Spectral gap of a quantum graph with 14 vertices and 21 wires

The wires are BD, BE, DL, EG, GI, GJ, HK, JL, JN of length 1; AB, CM, DG, FH, FL of length 2; AC, AD, BI, CH, EF, IK, KL of length 4. The Hamiltonian is −d²/dx², with ψ continuous and outgoing slopes that add up to zero at each vertex, so λ₁ = 0. Bound the gap λ₂. Does an extra wire raise it or lower it?

Bounds are rounded outwards (lower ones down, upper ones up). Percentages and ratios come from the printed bounds.

Cutting CM or JN disconnects the graph, so rearrangement compares it only with an interval of the same length 47 (Nicaise): λ₂ ≥ π²/2209 ≥ 0.00446.

From above, take ψ linear on each wire, with A = 2, B = −2, C = 10, D = −2, E = −3, F = −2, G = −3, H = 1, I = −3, J = −3, K = −1, L = −3, M = 12, N = −3.

wire | ℓ | ∫ψ′² | ∫ψ | ∫ψ²
AB | 2 | 8 | 0 | 8/3
AC | 4 | 16 | 24 | 496/3
AD | 4 | 4 | 0 | 16/3
BD | 1 | 0 | −2 | 4
BE | 1 | 1 | −5/2 | 19/3
BI | 4 | 1/4 | −10 | 76/3
CH | 4 | 81/4 | 22 | 148
CM | 2 | 2 | 22 | 728/3
DG | 2 | 1/2 | −5 | 38/3
DL | 1 | 1 | −5/2 | 19/3
EF | 4 | 1/4 | −10 | 76/3
EG | 1 | 0 | −3 | 9
FH | 2 | 9/2 | −1 | 2
FL | 2 | 1/2 | −5 | 38/3
GI | 1 | 0 | −3 | 9
GJ | 1 | 0 | −3 | 9
HK | 1 | 4 | 0 | 1/3
IK | 4 | 1 | −8 | 52/3
JL | 1 | 0 | −3 | 9
JN | 1 | 0 | −3 | 9
KL | 4 | 1 | −8 | 52/3
all | 47 | 257/4 | −1 | 2216/3

With its mean removed, λ₂ ≤ (257/4)/(2216/3 − (−1)²/47) = 36237/416596 ≤ 0.08699.

On all such functions, ∫ψ′² − 0.084∫ψ² has the diagonal (0.72, 2.526, 0.72, 2.526, 2.082, 1.026, 3.36, 1.554, 1.248, 2.916, 1.248, 2.526, 0.444, 0.972) and the off-diagonals −1.014 for ℓ = 1, −0.528 for ℓ = 2 and −0.306 for ℓ = 4. Of its pivots 0.720, 2.14, 0.566, 1.56, 1.32, 0.955, 1.95, 0.992, 0.170, −0.770, 8.18, 5.12, 0.054, 0.080, one is negative, so these functions' gap exceeds 0.084. The rest of a general ψ vanishes at the vertices, adds its energy without a cross term, and costs at least π²/16. By Cauchy–Schwarz, 1/λ₂ ≤ 1/0.084 + 16/π², so λ₂ ≥ 0.07393. Dividing the wires into equal elements, the same two arguments give:

length | nodes | lower | upper | width/upper | time
1 | 40 | 0.07975 | 0.08041 | 0.82% | 2 ms
1/2 | 87 | 0.07984 | 0.08001 | 0.21% | 5 ms
1/4 | 181 | 0.079861 | 0.079903 | 0.053% | 20 ms
1/8 | 369 | 0.079867 | 0.079878 | 0.014% | 0.1 s

On a wire of length ℓ, a solution of energy k² is fixed by its end values, which allows an exact count. The number of levels below k² is Σ⌊kℓ/π⌋ plus the number of negative Gaussian pivots of the vertex matrix with diagonal Σ cot kℓ and off-diagonals −1/sin kℓ.

Here every kℓ is below π, so only the pivots count.

k | pivots, A to N | count
0.28261 | 2.52, 7.55, 1.95, 5.40, 4.61, 3.36, 6.78, 3.38, 0.283, −17.7, 11.8, 16.6, 0.172, 0.00020 | 1
0.28262 | 2.52, 7.55, 1.94, 5.40, 4.61, 3.36, 6.78, 3.38, 0.282, −17.8, 11.7, 16.6, 0.172, −0.0014 | 2

The count alone gives 0.0798684 ≤ λ₂ ≤ 0.0798741, and its lower bound is 18 times the first one.

An extra wire adds both a connection and some length. The same count is repeated for four of the 91 pairs of vertices, starting where the trial ψ differs most.

added | ℓ | trial ψ at its vertices | new λ₂ ≥ | new λ₂ ≤ | change of midpoint
EM | 1 | −3, 12 | 0.13429 | 0.13430 | +68%
EM | 3 | −3, 12 | 0.11782 | 0.11783 | +48%
EM | 8 | −3, 12 | 0.070316 | 0.070317 | −12%
AI | 1 | 2, −3 | 0.087841 | 0.087842 | +10%
AI | 3 | 2, −3 | 0.084678 | 0.084679 | +6.0%
AI | 8 | 2, −3 | 0.080083 | 0.080085 | +0.27%
BE | 1 | −2, −3 | 0.079632 | 0.079633 | −0.30%
BE | 3 | −2, −3 | 0.078148 | 0.078149 | −2.2%
BE | 8 | −2, −3 | 0.071784 | 0.071785 | −10%
EJ | 1 | −3, −3 | 0.079080 | 0.079082 | −0.99%
EJ | 3 | −3, −3 | 0.077248 | 0.077249 | −3.3%
EJ | 8 | −3, −3 | 0.069719 | 0.069720 | −13%

Among these, the largest rise is 68%, for EM of length 1, and the largest fall is 13%, for EJ of length 8.